Quantum bond vibrations in a C₁₂H₁₀²⁻ skeleton with one five-membered ring and one six-membered ring

In a Su–Schrieffer–Heeger model without Coulomb terms, 14 π electrons in all, each of spin ½, move on 12 carbon atoms, bonded along 1–2–3–4–5–6–7–8–9–10–2, 3–8, 7–11–12. The one-electron matrix h has −t on each of the 13 bonds, and each t is the coordinate of its own untruncated oscillator, with the potential (t − 1)²/κ and the quantum ω. In units of an unstrained bond's hopping, κ = 0.5 and ω = 0.2. Enclose the ground energy E, counted from the free oscillators' zero-point energy.

Bounds are rounded outwards (lower ones down, upper ones up), and both terms of a bond's energy are rounded so as to lower it. The tables' gaps come from the printed numbers.

At t = 1, det(x + h) = (x − 1)(x² − 2)(x⁹ + x⁸ − 10x⁷ − 10x⁶ + 28x⁵ + 26x⁴ − 21x³ − 15x² + 4x + 2). The occupied Hückel levels are −2.423, −1.782, −1.414, −1.000, −0.782, −0.487, 0.328, which before rounding give −15.122. A Lewis structure that doubles 1–2, 3–8, 4–5, 6–7, 9–10, at t = 1.5, gives E ≤ −5·2.5 = −12.5.

At any geometry the electrons' energy is at least −tr|X| + 2μ, with X = h − μ, and tr|X| ≤ tr(A + XA⁻¹X)/2 for every matrix A > 0. That is quadratic in the t's, so H lies above a set of softened harmonic oscillators. For μ = 0 and a diagonal A, each atom adds −A/2. A bond gains −ct², with c the mean of 1/A on its two atoms, and its ground energy is −c/(1 − κc) + (ω/2)(√(1 − κc) − 1).
A = 2, as in McClelland's bound, gives E ≥ −12·1 − 13(0.6667 + 0.0134) = −20.8413. Better, take A = 1.4 on the two atoms with one bond, 1.9 on the six atoms with two bonds and 2.3 on the four atoms with three bonds:
one bond of type 1–2: c = 165/266, 1 − κc = 367/532, energy −0.8992 − 0.017
one bond of type 1–3: c = 185/322, 1 − κc = 459/644, energy −0.8062 − 0.0156
three bonds of type 2–2: c = 10/19, 1 − κc = 14/19, energy −0.7143 − 0.0142
five bonds of type 2–3: c = 210/437, 1 − κc = 332/437, energy −0.6326 − 0.0129
three bonds of type 3–3: c = 10/23, 1 − κc = 18/23, energy −0.5556 − 0.0116
So E ≥ −(2·1.4 + 6·1.9 + 4·2.3)/2 − 1·0.9162 − 1·0.8218 − 3·0.7285 − 5·0.6455 − 3·0.5672 = −20.5526.

From above, relaxing the bonds to t = 1 + κp, with p the bond order, moves the levels to −3.08, −2.30, −1.87, −1.35, −1.01, −0.65, 0.39, at an elastic cost of 2.311. From the unrounded levels, that determinant gives E ≤ −17.420, and mixing in states with one phonon and one electron–hole pair gives E ≤ −17.487 (0.1 s). The unrounded levels' HOMO–LUMO gap goes from 0.328 to 0.556. The tables give upper minus lower bound relative to the upper bound's gain over Hückel, here 2.365. The choice A = |X|, with μ at the Fermi level, makes the inequality exact at one geometry. At the relaxed one its diagonal is 1.08, 2.11, 2.02, 1.71, 1.78, 1.72, 2.01, 2.04, 1.74, 1.71, 1.79, 1.36. The first two rows are worked above, and each later bound is a separate certificate with a full matrix A.
A | E ≥ | gap
a number | −20.8413 | 142%
by number of bonds | −20.5526 | 130%
|X| with every t ≈ 1.29 | no bound: the oscillators are unstable | undefined
|X| at the relaxed geometry | −17.810 | 14%
optimized (20 ms) | −17.772 | 12%

At the relaxed geometry the comparison potential touches the true one and is convex, so for classical nuclei that geometry is the global minimum (to 10⁻⁶ in energy). The optimized A leaves frequencies of 0.56, 0.62, 0.67, 0.70, 0.72, 0.74, 0.76, 0.77, 0.82, 0.83, 0.84, 0.85, 0.87 times ω. Against the determinant it loses 0.352, 7.8% of that in the potential's minimum and 92.2% in zero-point energy, while the phonon admixture gains 0.067. Uncertified:
bonds | Hückel p | relaxed t | mean t in the lower bound
1–2 | 0.50 | 1.25 | 1.27
2–3 | 0.49 | 1.25 | 1.24
2–10 | 0.60 | 1.31 | 1.28
3–4 | 0.60 | 1.29 | 1.28
3–8 | 0.44 | 1.22 | 1.23
4–5 | 0.68 | 1.35 | 1.34
5–6 | 0.61 | 1.29 | 1.30
6–7 | 0.66 | 1.35 | 1.32
7–8 | 0.46 | 1.23 | 1.22
7–11 | 0.45 | 1.20 | 1.21
8–9 | 0.63 | 1.32 | 1.30
9–10 | 0.56 | 1.28 | 1.29
11–12 | 0.87 | 1.45 | 1.43

one change | range of relaxed t | E ≥, relaxed A | E ≥, optimized A | E ≤ | gap
ω = 0.03 | as above | −17.479 | −17.478 | −17.431 | 2.0%
ω = 0.3 | as above | −18.004 | −17.929 | −17.516 | 17%
ω = 0.5 | as above | −18.393 | −18.221 | −17.566 | 27%
ω = 1 | as above | −19.365 | −18.877 | −17.665 | 48%
κ = 0.1 | 1.04 to 1.09 | −15.670 | −15.667 | −15.596 | 15%
κ = 0.2 | 1.08 to 1.18 | −16.211 | −16.201 | −16.069 | 14%
κ = 0.3 | 1.12 to 1.27 | −16.747 | −16.729 | −16.542 | 13%
κ = 1.2 | 1.39 to 2.13 | unstable | −21.369 | −20.797 | 10%
κ = 1.5 | 1.45 to 2.42 | unstable | −22.911 | −22.220 | 9.7%